A lower bound worked in full for triplet H₂BAl with B–H1 at 1.5 Å, (4e, 4o)

The model geometry, chosen for the triplet, is planar C2v, with these bond lengths in Å: Al–B 2.06; each B–H 1.21. Angle: H1–B–H2 128°. From there B–H1 is set to 1.5 Å, the pieces moving rigidly. H is the Coulomb Hamiltonian of 4 electrons in the 4 natural orbitals of a ³A″ CASSCF/def2-SVP solution, with 8 inner orbitals (7 a′, 1 a″) kept full.

Orbitals (Cs labels; main atomic weights):
1 (a′): σ(B–H1); H1 1s 50%, B 2p 35%
2 (a″): π(Al–B); Al 3p 66%, B 2p 33%
3 (a′): on Al; Al 3p 53%, Al 3s 30%
4 (a′): σ*(B–H1); H1 1s 48%, B 2p 32%

With E_pq = Σ_σ a†_pσ a_qσ, and leaving out the constant energy of the nuclei and inner orbitals, H = Σ h_pq E_pq + ½ Σ (pq|rs)(E_pq E_rs − δ_qr E_ps). The integrals below, rounded to whole millihartrees (mEh), define this finite model, whose lower bounds say nothing about the continuum. Those not related to them by permutation symmetry are zero.
h₁₁ = −1423, h₂₂ = −952, h₃₃ = −958, h₄₄ = −931, h₁₃ = 7, h₁₄ = −20, h₃₄ = −32
(11|11) = 536, (22|22) = 281, (33|33) = 333, (44|44) = 575, (11|22) = 234, (11|33) = 197, (11|44) = 536, (22|33) = 257, (22|44) = 242, (33|44) = 203
(12|12) = 7, (13|13) = 9, (14|14) = 144, (23|23) = 18, (24|24) = 6, (34|34) = 8
(11|13) = −33, (11|14) = −43, (11|34) = 25, (12|23) = 4, (12|24) = 6, (13|14) = 14, (13|22) = 7, (13|33) = 18, (13|34) = −1, (13|44) = −35, (14|22) = 37, (14|33) = 28, (14|34) = −18, (14|44) = −46, (22|34) = −2, (23|24) = 1, (33|34) = −8, (34|44) = 25

Enclose its lowest triplet energy E by a trial state and a certificate short enough to check.

Energy bounds are rounded outwards (lower ones down, upper ones up), and floors on eigenvalues and the certificate's constant are rounded down. Gaps come from the printed energies.

The determinant Φ with occupations |2110⟩ and parallel open spins has E₀ = 2h₁₁ + h₂₂ + h₃₃ + (11|11) + 2(11|22) + 2(11|33) + (22|33) − (12|12) − (13|13) − (23|23) = −3135. These orthogonal functions have its spin:
E₄₁²Φ/2, with coupling to Φ (14|14) = 144, lies −2h₁₁ + 2h₄₄ − (11|11) + (44|44) − 2(11|22) − 2(11|33) + 2(22|44) + 2(33|44) + (12|12) + (13|13) − (24|24) − (34|34) = 1053 above it
E₄₁E₄₃Φ, with coupling to Φ (14|34) = −18, lies −h₁₁ − h₃₃ + 2h₄₄ − (11|11) + (44|44) − (11|22) − 2(11|33) + 2(11|44) − (22|33) + 2(22|44) + (13|13) − (14|14) + (23|23) − (24|24) = 1106 above it
E₃₁E₄₁Φ, with coupling to Φ (13|14) = 14
On Φ and these, H − E₀ has the lower triangle [0; 144, 1053; −18, 42, 1106; 14, −17, 1, 799]. The coefficients 1, −0.14, 0.02, −0.02 give E ≤ −3135 − 20.5304/1.0204 ≤ −3155.11. Full CI, which is numerically exact, gives E ≤ −3155.315, so the correlation energy E₀ − E is 20.315 mEh.

On 4 electrons, H is a sum over pairs of K = (h + h′)/3 + v, where h and h′ act on the pair's two electrons and v is their repulsion. A triplet has on average 2 singlet and 4 triplet pairs. Each costs at least K's lowest eigenvalue for its spin (the D condition). The normalized pair 11 has 2×(−1423)/3 + 536 = −412.7, and 12 has (−1423 − 952)/3 + 234 ± 7. Here are K's blocks, as rounded lower triangles, each with a floor on its eigenvalues that was proved by exact elimination.
Singlet 11, 13, 14, 22, 33, 34, 44: [−412.7; −43.4, −587.7; −70.2, 28.3, −104.7; 7.0, 5.7, 8.5, −353.7; 9.0, 28.8, −1.4, 18.0, −305.7; 19.8, 20.3, −50.7, 1.4, −26.4, −418.7; 144.0, −25.5, −74.5, 6.0, 8.0, 20.3, −45.7] ≥ −605.8
Singlet 12, 23, 24: [−550.7; 13.3, −361.7; 36.3, −11.7, −379.7] ≥ −559.3
Triplet 12, 23, 24: [−564.7; −5.3, −397.7; −24.3, −13.7, −391.7] ≥ −568.4
Triplet 13, 14, 34: [−605.7; 0.3, −392.7; −22.3, −14.7, −434.7] ≥ −608.6
So E ≥ −2×605.8 − 4×608.6 = −3646.0, a gap of 2415% of the correlation energy.

Holes give the Q condition. The full shell has the Fock elements F₁₁ = −1423 + 536 + 2×234 − 7 + 2×197 − 9 + 2×536 − 144 = 887, F₂₂ = −952 + 281 + 2×234 − 7 + 2×257 − 18 + 2×242 − 6 = 764, F₃₃ = −958 + 333 + 2×197 − 9 + 2×257 − 18 + 2×203 − 8 = 654, F₄₄ = −931 + 575 + 2×536 − 144 + 2×242 − 6 + 2×203 − 8 = 1448, F₁₃ = −50, F₁₄ = 16 and F₃₄ = 16, and the energy tr(h + F) = −511. Its 4 holes have −F for h and the same repulsion, and form 2 singlet and 4 triplet pairs.
Singlet 11, 13, 14, 22, 33, 34, 44: [−55.3; −23.1, −307.7; −68.4, 33.7, −98.3; 7.0, 5.7, 8.5, −228.3; 9.0, 49.0, −1.4, 18.0, −103.0; 19.8, 21.7, −36.3, 1.4, −18.9, −489.7; 144.0, −25.5, −72.6, 6.0, 8.0, 27.8, −390.3] ≥ −504.8
Singlet 12, 23, 24: [−309.3; 27.7, −197.7; 37.7, −6.3, −489.3] ≥ −497.4
Triplet 12, 23, 24: [−323.3; −19.7, −233.7; −25.7, −8.3, −501.3] ≥ −505.5
Triplet 13, 14, 34: [−325.7; 5.7, −386.3; −23.7, −0.3, −505.7] ≥ −508.8
So E ≥ −511 − 2×504.8 − 4×508.8 = −3555.8, a gap of 1971%.

Subtracting squares first does better. Let γ_pq = ⟨E_pq⟩ and Γ_pq,rs = Σ_στ ⟨a†_pσ a†_qτ a_sτ a_rσ⟩ = Γ_qp,sr = Γ_rs,pq in a real state, so that ⟨H⟩ = Σ h_pq γ_pq + ½ Σ (pr|qs) Γ_pq,rs. ‖B‖² is ⟨B†B⟩ summed over any spin components, P†_pq = a†_p↑a†_q↓ + a†_q↑a†_p↓ (one term if p = q), and T†_pq creates a normalized triplet pair.
s₁ = ‖E₃₃ − 0.65E₄₄ − 0.62E₁₁ + 0.24E₂₂‖² = 0.3844γ₁₁ + 0.0576γ₂₂ + γ₃₃ + 0.4225γ₄₄ + 0.3844Γ₁₁,₁₁ − 0.2976Γ₁₂,₁₂ − 1.24Γ₁₃,₁₃ + 0.806Γ₁₄,₁₄ + 0.0576Γ₂₂,₂₂ + 0.48Γ₂₃,₂₃ − 0.312Γ₂₄,₂₄ + Γ₃₃,₃₃ − 1.3Γ₃₄,₃₄ + 0.4225Γ₄₄,₄₄
s₂ = ‖P†₁₁ − 0.48P†₁₄ − 0.27P†₁₃ + 0.15P†₄₄‖² = 1.6291 − 1.3033γ₁₁ − 0.0729γ₃₃ − 0.2529γ₄₄ + 0.54γ₁₃ + 1.104γ₁₄ − 0.2592γ₃₄ + 0.5Γ₁₁,₁₁ + 0.0729Γ₁₃,₁₃ + 0.0729Γ₁₃,₃₁ + 0.2304Γ₁₄,₁₄ + 0.2304Γ₁₄,₄₁ + 0.01125Γ₄₄,₄₄ − 0.54Γ₁₁,₁₃ − 0.96Γ₁₁,₁₄ + 0.15Γ₁₁,₄₄ + 0.2592Γ₁₃,₁₄ + 0.2592Γ₁₃,₄₁ − 0.081Γ₁₃,₄₄ − 0.144Γ₁₄,₄₄
s₃ = ‖T†₁₄ + 0.14T†₁₃‖² = 3.0588 − 1.5294γ₁₁ − 0.0294γ₃₃ − 1.5γ₄₄ − 0.42γ₃₄ + 0.0098Γ₁₃,₁₃ − 0.0098Γ₁₃,₃₁ + 0.5Γ₁₄,₁₄ − 0.5Γ₁₄,₄₁ + 0.14Γ₁₃,₁₄ − 0.14Γ₁₃,₄₁
s₄ = ‖P†₁₂ − 0.34P†₂₃ + 0.19P†₂₄‖² = 2.3034 − γ₁₁ − 1.1517γ₂₂ − 0.1156γ₃₃ − 0.0361γ₄₄ + 0.68γ₁₃ − 0.38γ₁₄ + 0.1292γ₃₄ + Γ₁₂,₁₂ + Γ₁₂,₂₁ + 0.1156Γ₂₃,₂₃ + 0.1156Γ₂₃,₃₂ + 0.0361Γ₂₄,₂₄ + 0.0361Γ₂₄,₄₂ − 0.68Γ₁₂,₂₃ + 0.38Γ₁₂,₂₄ − 0.68Γ₁₂,₃₂ + 0.38Γ₁₂,₄₂ − 0.1292Γ₂₃,₂₄ − 0.1292Γ₂₃,₄₂
s₅ = ‖P†₃₃ + 0.63P†₁₃‖² = 1.7938 − 0.3969γ₁₁ − 1.3969γ₃₃ − 1.26γ₁₃ + 0.3969Γ₁₃,₁₃ + 0.3969Γ₁₃,₃₁ + 0.5Γ₃₃,₃₃ + 1.26Γ₁₃,₃₃
s₆ = ‖P†₁₁ + 0.14P†₄₄ + 0.04P†₂₂‖² = 1.0212 − γ₁₁ − 0.0016γ₂₂ − 0.0196γ₄₄ + 0.5Γ₁₁,₁₁ + 0.0008Γ₂₂,₂₂ + 0.0098Γ₄₄,₄₄ + 0.04Γ₁₁,₂₂ + 0.14Γ₁₁,₄₄ + 0.0056Γ₂₂,₄₄
s₇ = ‖P†₃₃ + 0.24P†₁₁‖² = 1.0576 − 0.0576γ₁₁ − γ₃₃ + 0.0288Γ₁₁,₁₁ + 0.5Γ₃₃,₃₃ + 0.24Γ₁₁,₃₃
s₈ = ‖E₁₄ + 0.14E₄₁ + 0.04E₃₁ + 0.01E₂₂‖² = 0.0212γ₁₁ + 0.0001γ₂₂ + γ₄₄ + 0.0016Γ₁₃,₃₁ + 1.0196Γ₁₄,₄₁ + 0.0001Γ₂₂,₂₂ + 0.08Γ₁₁,₃₄ + 0.28Γ₁₁,₄₄ + 0.0008Γ₁₂,₃₂ + 0.0228Γ₁₂,₄₂ + 0.0112Γ₁₃,₄₁
s₉ = ‖P†₂₃ + 0.33P†₁₂ + 0.06P†₂₄‖² = 2.225 − 0.1089γ₁₁ − 1.1125γ₂₂ − γ₃₃ − 0.0036γ₄₄ − 0.66γ₁₃ − 0.0396γ₁₄ − 0.12γ₃₄ + 0.1089Γ₁₂,₁₂ + 0.1089Γ₁₂,₂₁ + Γ₂₃,₂₃ + Γ₂₃,₃₂ + 0.0036Γ₂₄,₂₄ + 0.0036Γ₂₄,₄₂ + 0.66Γ₁₂,₂₃ + 0.0396Γ₁₂,₂₄ + 0.66Γ₁₂,₃₂ + 0.0396Γ₁₂,₄₂ + 0.12Γ₂₃,₂₄ + 0.12Γ₂₃,₄₂
s₁₀ = ‖P†₁₄ + 0.81P†₁₃ + 0.69P†₁₁ + 0.07P†₄₄‖² = 3.7932 − 2.1322γ₁₁ − 0.6561γ₃₃ − 1.0049γ₄₄ − 1.1178γ₁₃ − 1.52γ₁₄ − 1.62γ₃₄ + 0.23805Γ₁₁,₁₁ + 0.6561Γ₁₃,₁₃ + 0.6561Γ₁₃,₃₁ + Γ₁₄,₁₄ + Γ₁₄,₄₁ + 0.00245Γ₄₄,₄₄ + 1.1178Γ₁₁,₁₃ + 1.38Γ₁₁,₁₄ + 0.0483Γ₁₁,₄₄ + 1.62Γ₁₃,₁₄ + 1.62Γ₁₃,₄₁ + 0.1134Γ₁₃,₄₄ + 0.14Γ₁₄,₄₄

In ⟨H⟩ − 35s₁ − 128s₂ − 108.3s₃ − 14s₄ − 23s₅ − 147.4s₆ − 34.5s₇ − 210s₈ − 26s₉ − s₁₀, these coefficients change:
constant: −1.6291×128 − 3.0588×108.3 − 2.3034×14 − 1.7938×23 − 1.0212×147.4 − 1.0576×34.5 − 2.225×26 − 3.7932×1 ≥ −861.96
γ₁₁: −1423 − 0.3844×35 + 1.3033×128 + 1.5294×108.3 + 14 + 0.3969×23 + 147.4 + 0.0576×34.5 − 0.0212×210 + 0.1089×26 + 2.1322×1 ≈ −930.97
γ₂₂: −952 − 0.0576×35 + 1.1517×14 + 0.0016×147.4 − 0.0001×210 + 1.1125×26 ≈ −908.75
γ₃₃: −958 − 35 + 0.0729×128 + 0.0294×108.3 + 0.1156×14 + 1.3969×23 + 34.5 + 26 + 0.6561×1 ≈ −885.58
γ₄₄: −931 − 0.4225×35 + 0.2529×128 + 1.5×108.3 + 0.0361×14 + 0.0196×147.4 − 210 + 0.0036×26 + 1.0049×1 ≈ −956.47
γ₁₃: 14 − 0.54×128 − 0.68×14 + 1.26×23 + 0.66×26 + 1.1178×1 ≈ −17.38
γ₁₄: −40 − 1.104×128 + 0.38×14 + 0.0396×26 + 1.52×1 ≈ −173.44
γ₃₄: −64 + 0.2592×128 + 0.42×108.3 − 0.1292×14 + 0.12×26 + 1.62×1 ≈ 17.59
Γ₁₁,₁₁: 268 − 0.3844×35 − 0.5×128 − 0.5×147.4 − 0.0288×34.5 − 0.23805×1 ≈ 115.61
Γ₁₂,₁₂: 234 + 0.2976×35 − 14 − 0.1089×26 ≈ 227.58
Γ₁₂,₂₁: 7 − 14 − 0.1089×26 ≈ −9.83
Γ₁₃,₁₃: 197 + 1.24×35 − 0.0729×128 − 0.0098×108.3 − 0.3969×23 − 0.6561×1 ≈ 220.22
Γ₁₃,₃₁: 9 − 0.0729×128 + 0.0098×108.3 − 0.3969×23 − 0.0016×210 − 0.6561×1 ≈ −9.39
Γ₁₄,₁₄: 536 − 0.806×35 − 0.2304×128 − 0.5×108.3 − 1 ≈ 423.15
Γ₁₄,₄₁: 144 − 0.2304×128 + 0.5×108.3 − 1.0196×210 − 1 ≈ −46.46
Γ₂₂,₂₂: 140.5 − 0.0576×35 − 0.0008×147.4 − 0.0001×210 ≈ 138.35
Γ₂₃,₂₃: 257 − 0.48×35 − 0.1156×14 − 26 ≈ 212.58
Γ₂₃,₃₂: 18 − 0.1156×14 − 26 ≈ −9.62
Γ₂₄,₂₄: 242 + 0.312×35 − 0.0361×14 − 0.0036×26 ≈ 252.32
Γ₂₄,₄₂: 6 − 0.0361×14 − 0.0036×26 ≈ 5.4
Γ₃₃,₃₃: 166.5 − 35 − 0.5×23 − 0.5×34.5 = 102.75
Γ₃₄,₃₄: 203 + 1.3×35 = 248.5
Γ₄₄,₄₄: 287.5 − 0.4225×35 − 0.01125×128 − 0.0098×147.4 − 0.00245×1 ≈ 269.83
Γ₁₁,₁₃: −66 + 0.54×128 − 1.1178×1 ≈ 2
Γ₁₁,₁₄: −86 + 0.96×128 − 1.38×1 = 35.5
Γ₁₁,₂₂: 7 − 0.04×147.4 ≈ 1.1
Γ₁₁,₃₃: 9 − 0.24×34.5 = 0.72
Γ₁₁,₃₄: 28 − 0.08×210 = 11.2
Γ₁₁,₄₄: 144 − 0.15×128 − 0.14×147.4 − 0.28×210 − 0.0483×1 ≈ 45.32
Γ₁₂,₂₃: 8 + 0.68×14 − 0.66×26 = 0.36
Γ₁₂,₂₄: 12 − 0.38×14 − 0.0396×26 ≈ 5.65
Γ₁₂,₃₂: 14 + 0.68×14 − 0.0008×210 − 0.66×26 ≈ 6.19
Γ₁₂,₄₂: 74 − 0.38×14 − 0.0228×210 − 0.0396×26 ≈ 62.86
Γ₁₃,₁₄: 50 − 0.2592×128 − 0.14×108.3 − 1.62×1 ≈ 0.04
Γ₁₃,₃₃: 36 − 1.26×23 = 7.02
Γ₁₃,₄₁: 28 − 0.2592×128 + 0.14×108.3 − 0.0112×210 − 1.62×1 ≈ 6.01
Γ₁₃,₄₄: −36 + 0.081×128 − 0.1134×1 ≈ −25.75
Γ₁₄,₄₄: −92 + 0.144×128 − 0.14×1 ≈ −73.71
Γ₂₂,₄₄: 6 − 0.0056×147.4 ≈ 5.17
Γ₂₃,₂₄: −4 + 0.1292×14 − 0.12×26 ≈ −5.31
Γ₂₃,₄₂: 2 + 0.1292×14 − 0.12×26 ≈ 0.69
Sharing each, unrounded, among its equal moments gives new integrals, and a new K.
Singlet 11, 13, 14, 22, 33, 34, 44: [−389.42; −2.68, −394.69; −15.78, 5.96, −252.46; 1.10, 5.66, 8.49, −329.14; 0.72, 0.87, −1.41, 18.00, −384.89; 7.92, −1.91, −55.90, 1.41, −7.17, −357.52; 45.32, −18.20, −93.00, 5.17, 8.00, 39.50, −98.00] ≥ −396.45
Singlet 12, 23, 24: [−395.49; 0.38, −395.15; 5.35, 0.62, −364.02] ≥ −396.44
Triplet 12, 23, 24: [−375.82; −0.02, −375.91; 0.30, −0.07, −374.82] ≥ −375.92
Triplet 13, 14, 34: [−375.90; −0.05, −159.54; −0.09, −19.90, −373.52] ≥ −375.93
So E ≥ −861.96 − 2×396.45 − 4×375.93 = −3158.58, a gap of 16%, and with the short trial state −3158.58 ≤ E ≤ −3155.11.

What each square buys, with the weights optimized afresh each time:
square | E ≥ with those up to it | E ≥ with all but it
s₁ | −3394 | −3169.3
s₂ | −3271.2 | −3278.2
s₃ | −3220.9 | −3181.6
s₄ | −3213.4 | −3170.8
s₅ | −3209.3 | −3181.4
s₆ | −3185.3 | −3197.4
s₇ | −3174.0 | −3168.4
s₈ | −3168.6 | −3168.7
s₉ | −3158.6 | −3168.6
s₁₀ | −3158.4 | −3158.6

A semidefinite program over all squares of aa, a†a† and a†a (DQG) certifies −3155.625 (a gap of 1.5%, in 0.02 s). Adding T1 and T2′, the sums of two squares of cubic operators whose three-electron terms cancel, gives −3155.316 (exact but for rounding).